Ground state of 5 particles with the Riesz repulsion 1/r⁶ in a 3D harmonic trap

5 identical classical particles move in 3 dimensions, each with the energy U = ρ²/2 at distance ρ from the centre. Each of the 10 pairs adds v = 1/r⁶, with r the straight-line distance. Enclose the lowest energy E₀ over all configurations.

Bounds are rounded outwards (lower ones down, upper ones up). Gaps come from the printed bounds, and shares of the gap are rounded so that they add up.

The tangent in r² at r = 1.53 gives v ≥ 0.31182 − 0.099906r² (rounded outwards). As Σ_pairs r² ≤ 5 Σρ², each particle is left with U − 0.49953ρ² ≥ 0, and E₀ ≥ 3.118.

The best of 600 numerical descents (point group D3h), with its particles grouped by ρ, and with distances and energies from the unrounded positions:
particles | ρ | nearest r | ΣU | Σv within
5 | 0.94 to 1.09 | 1.44 | 2.519 | 0.840
The total, verified and rounded up, gives E₀ ≤ 3.359.

Let K(x, x′) = Σ_m K_m(ρ, ρ′) P_m(cos γ), with Legendre polynomials of the angle γ at the centre. If each K_m is a positive semidefinite form in a few functions of ρ, then Σ_ij K, with i = j included, is a sum of squares. Subtracting it and sharing the one-body terms among the pairs gives E₀ ≥ 10 min [v − 2K(x, x′) + W(x) + W(x′)] with W = [U − K(x, x)]/4. With functions adapted to the trial configuration above, a semidefinite program picks K at sampled positions, and the minimum is then bounded rigorously on small cells, and far out by the growth of U. Its dual, the relaxed optimum, is a pair distribution that no configuration need have. The table gives its (uncertified) particle count and mean ρ. Gaps are relative to 5a|v′(a)| = 3.36, with a = 1.44 the median nearest distance.
functions for m = 0, 1, … | relaxed optimum | lower bound | gap | seconds
2 1 | 5 at 0.97 | 3.120 | 7.1% | 7.5
3 2 1 | 5 at 0.99 | 3.291 | 2.0% | 8.0
4 2 1 1 1 | 5 at 0.99 | 3.291 | 2.0% | 8.0
4 3 2 1 1 1 | 5 at 1 | 3.297 | 1.8% | 8.8
5 3 3 2 2 1 1 0 1 | 5 at 0.99 | 3.297 | 1.8% | 7.4

A harmonic costs nothing on a thin shell where its own sum vanishes. On the trial's largest row, the unrounded angles give Σ_ij P_m(cos γ) = 0, 0.25, 5.62, 9.77, 2.46, 5.19, 1.66, 9.84 for m = 1 to 8. Of the best kernel's gap of 0.062 (with shares from unrounded values), 27% is the trial's Σ_ij K, led by m = 2 (15%) and m = 5 (12%). Passing from sampled positions to whole cells loses 1%, and the rest is pairs above the minimum.

In all, 3.297 ≤ E₀ ≤ 3.359, a gap of 1.8% against the tangent's 7.2%.